Local energies of the spin-(1, ½, 1) Ising–Heisenberg branched chain with single-ion anisotropy

Each cell n ∈ ℤ has spins aₙ, bₙ and cₙ of lengths 1, ½ and 1 (ħ = 1), and

H = Σₙ [aₙ·cₙ + cₙ·aₙ₊₁ + 0.75 aᶻₙbᶻₙ − 0.25 [(aᶻₙ)² + (cᶻₙ)²]].

Bound the ground-state energy per cell, e, by Barta's inequality with Jastrow functions.

Bounds are rounded outwards (lower ones down, upper ones and ⟨H⟩ up), but values after ≈ are rounded to the nearest. Gaps come from the printed bounds.

Turning every aₙ by π about z leaves no positive off-diagonal element. The ground state is then nonnegative, so for any ψ > 0, e is an average of the local energy Hψ/ψ per cell over configurations, and at least its minimum. For spins of length s and z component m, put ψ = φ Π √binomial(2s, s + m). A step from m to m ± 1 then contributes s ∓ m in place of a square root. A pattern lists the sites in the order a₁, b₁, c₁, a₂, … and repeats. In patterns, +, 0 and − are m = 1, 0 and −1.

For φ = 1 the local energy is 1.875 on +↑+, −1.875 on +↑0, −6.125 on +↑−, 1.125 on +↓+, −2.625 on +↓0 and −6.875 on +↓−, and a search of all patterns finds nothing lower than −6.875.

For φ = Πₙ u^((aᶻₙ)² + (cᶻₙ)²), lowering aᶻₙ and raising cᶻₙ multiplies φ by u^(−2aᶻₙ + 2cᶻₙ + 2); lowering cᶻₙ and raising aᶻₙ₊₁, by u^(−2cᶻₙ + 2aᶻₙ₊₁ + 2) (with the values before the move).

pattern | local energy | at u = 3/2
+↑+ | 1.875 | 1.8750
+↑0 | −1.875 | −1.8750
+↑− | −2.125 − 4u⁻² | −3.9028
+↓+ | 1.125 | 1.1250
+↓− | −2.875 − 4u⁻² | −4.6528
0↑0 | −2u² | −4.5000

Each piece of the local energy depends on at most three consecutive spins, so a configuration is a path through overlapping words, and the lowest is a cycle. The table shows a few, including the lowest from a search of them all, the pattern +↓−, so e ≥ −335/72 ≈ −4.6528.

For φ = Πₙ u^((aᶻₙ)² + (cᶻₙ)²) v^(2 aᶻₙbᶻₙ) w^(cᶻₙaᶻₙ₊₁), lowering aᶻₙ and raising cᶻₙ multiplies φ by u^(−2aᶻₙ + 2cᶻₙ + 2) v^(−2bᶻₙ) w^(−cᶻₙ₋₁ + aᶻₙ₊₁); lowering cᶻₙ and raising aᶻₙ₊₁, by u^(−2cᶻₙ + 2aᶻₙ₊₁ + 2) v^(2bᶻₙ₊₁) w^(cᶻₙ − aᶻₙ₊₁ − 1).

pattern | local energy | at u = 5/4, v = 4/5, w = 2/3
+↑+ | 1.875 | 1.8750
+↑0 | 0.125 − v⁻¹ − v⁻¹w | −1.9583
+↑− | −2.125 − 2(u⁻²v⁻¹w + u⁻²v⁻¹w²) | −3.9028
+↓+ | 1.125 | 1.1250
+↓− | −2.875 − 2(u⁻²vw + u⁻²vw²) | −4.0128
0↑0 | −0.5(u²v⁻¹w⁻¹ + u²v⁻¹ + u²vw⁻¹ + u²v) | −4.0039
+↑−−↓+ | −0.125 − 2u⁻²v⁻¹w⁻² | −3.7250

With words of five spins, the search finds no cycle below the pattern +↓−, so e ≥ −7223/1800 ≈ −4.0128.

A matrix-product state of bond dimension 32 gives e ≤ −3.427. Each row below optimizes one factor for every product of z components of its type and of even degree. Distances count places in the order above. The factors printed above were simplified, so a row of the same type can do better. A gap is the distance to −3.427 as a fraction of that bound's depth below the infinite-temperature energy of −1/3.

products | factors | e ≥ | gap | some lowest patterns | ⟨H⟩ in ψ | time
one site | 2 | −4.611 | 38% | 0↑0, −↑+ | −2.036 | 0.01 s
pairs, distance ≤ 1 | 5 | −3.982 | 18% | 0↑0, −↑+, −↓+ | −2.559 | 0.02 s
pairs, distance ≤ 2 | 8 | −3.567 | 4.5% | 0↑0, −↑+, +↑+−↑− | −2.937 | 0.06 s
pairs, distance ≤ 3 | 11 | −3.567 | 4.5% | 0↑0, −↑+, +↑+−↑− | −2.867 | 0.1 s
degree ≤ 4, distance ≤ 1 | 6 | −3.911 | 16% | 0↑0, −↑+, −↓+ | −2.571 | 0.02 s
degree ≤ 4, distance ≤ 2 | 16 | −3.531 | 3.4% | +↑−, +↓−, 0↑0 | −2.945 | 0.2 s

So local energies and that state give −3.531 ≤ e ≤ −3.427. The lower bound comes from the optimized factors of the row “degree ≤ 4, distance ≤ 2”, by a separate certificate that is not printed. For comparison, locally translation-invariant density matrices on seven spins give e ≥ −3.441 (2 s), a gap of 0.014, which is 7.4 times narrower than the 0.104 of local energies. Altogether, with those density matrices, −3.441 ≤ e ≤ −3.427.